A moment hierarchy for spins 5/2 on a ring of 5 linked tetrahedra

All 20 sites have spin s = 5/2. H = Σ J Sᵢ·Sⱼ over 35 bonds:
J = 2 on 1–4, 5–8, 9–12, 13–16, 17–20
J = 1 on the path 1–2–…–20, 1–3, 1–20, 2–4, 5–7, 6–8, 9–11, 10–12, 13–15, 14–16, 17–19, 18–20
It has 3.7×10¹⁵ states and 320 site symmetries. Enclose its ground-state energy E₀.

Bounds are rounded outwards (lower ones down, upper ones up). Gaps and percentages come from the printed bounds.

Luttinger–Tisza. As a matrix, J + diag(μ) ⪰ 0 for μ = 3 on {1,4,5,8,9,12,13,16,17,20} and 1 on {2,3,6,7,10,11,14,15,18,19}. Then H + ½Σ μSᵢ² is a sum of squares, and E₀ ≥ −½Σ μ s(s+1) = −½(10×3×8.75 + 10×1×8.75) ≥ −175.00. With s² instead, unentangled states have ⟨H⟩ ≥ −125.00.

Or split H into solvable pieces and their symmetry images, and add up the minima. S(A) sums the spins on the sites A:
  0.5 S(1,2,3,4)² ≥ 0; likewise S(5,6,7,8)², S(9,10,11,12)², S(13,14,15,16)² and S(17,18,19,20)²
  0.5 S₁·S(4,20) ≥ −0.5×(5/2)×(5 + 1) = −7.5 [10 images]
Pairs in several pieces get their full J: 1 + 2×0.5 = 2 on 1–4; 2×0.5 = 1 on 1–20 (and pairs equivalent by symmetry). Subtract the squares' s(s+1) terms, 10×8.75 = 87.5. So E₀ ≥ −10×7.5 − 87.5 = −162.5. Luttinger–Tisza's optimum would make 0.5 S₁·S(4,20) ≈ −8.8, below its minimum.

Matrix-product states of spin 0 keeping 10, 30, 100 and 300 multiplets (12 s) certify E₀ ≤ −151.76, −153.79, −153.940 and −153.942. From below, minimize ⟨H⟩ over moments that obey ⟨O†O⟩ ≥ 0 for O in a growing span of operators, and two commutator conditions that any ground state meets. Quadratics are Sᵢ·Sⱼ, Sᵢ×Sⱼ and the symmetric traceless tensors SᵢᵃSⱼᵇ (also with i = j). Gaps are relative to the best trial energy, −153.942:
  the identity and the 20 spins, which is Luttinger–Tisza with the best μ (15 moments, <0.1 s): E₀ ≥ −175.00, gap 14%
  + quadratics on the 35 bonds (151 moments, 0.1 s): E₀ ≥ −154.94, gap 0.65%
  + quadratics on 65 pairs within distance 2 (330 moments, 0.4 s): E₀ ≥ −154.56, gap 0.40%
  + quadratics on all 190 pairs (727 moments, 2 s): E₀ ≥ −154.33, gap 0.25%
  + ⟨[H, Sᵢ·Sⱼ×Sₖ]⟩ = 0 (727 moments, 2 s): E₀ ≥ −154.31, gap 0.24%
  + ⟨[O†, [H, O]]⟩ ≥ 0 (727 moments, 6 s): E₀ ≥ −154.21, gap 0.17%
  + Sᵢ(Sⱼ·Sₖ) and Sᵢ·Sⱼ×Sₖ on connected sites (1704 moments, 10 s): E₀ ≥ −153.995, gap 0.034%
So −7.6998 ≤ E₀/20 ≤ −7.6971. Entanglement gains at least −125 + 153.942 = 28.942, and the enclosure's width, 0.053, is 0.18% of that.

The quadratics gain 20.67 in reaching −154.33. That bound falls to −155.42 (5% of the gain lost) without Sᵢ·Sⱼ, falls to −168.76 (70% of the gain lost) without Sᵢ×Sⱼ and barely changes without the tensors.

Uncertified mean ⟨Sᵢ·Sⱼ⟩ in the last relaxation (trial state in brackets), for 115 of the 190 pairs:
  distance 1: 0.00 (0.00) on 20 pairs like 1–2, −7.80 (−7.80) on 5 pairs like 1–4, −6.45 (−6.45) on 5 pairs like 1–20, −8.75 (−8.75) on 5 pairs like 2–3
  distance 2: 5.45 (5.46) on 10 pairs like 1–5, 0.00 (0.00) on 20 pairs like 1–18
  distance 3: 0.00 (0.00) on 20 pairs like 1–6
  distance 4: 4.72 (4.76) on 10 pairs like 1–9
  distance 5: 0.00 (0.00) on 20 pairs like 1–10
The pieces' gap of 5.6% arises as the trial state's unrounded correlations give 0.5 S(1,2,3,4)² ≈ 0.95 against 0 and 0.5 S₁·S(4,20) ≈ −7.12 against −7.5.

With ⟨H⟩ at most the trial energy, quadratics and commutators certify that in any ground state ⟨Sᵢ·Sⱼ⟩, averaged over the 20 pairs like 1–2, is in [−0.04, 0.01], which leaves its sign open. Likewise S(S+1) ≤ 2.5, so the total spin is at most 1.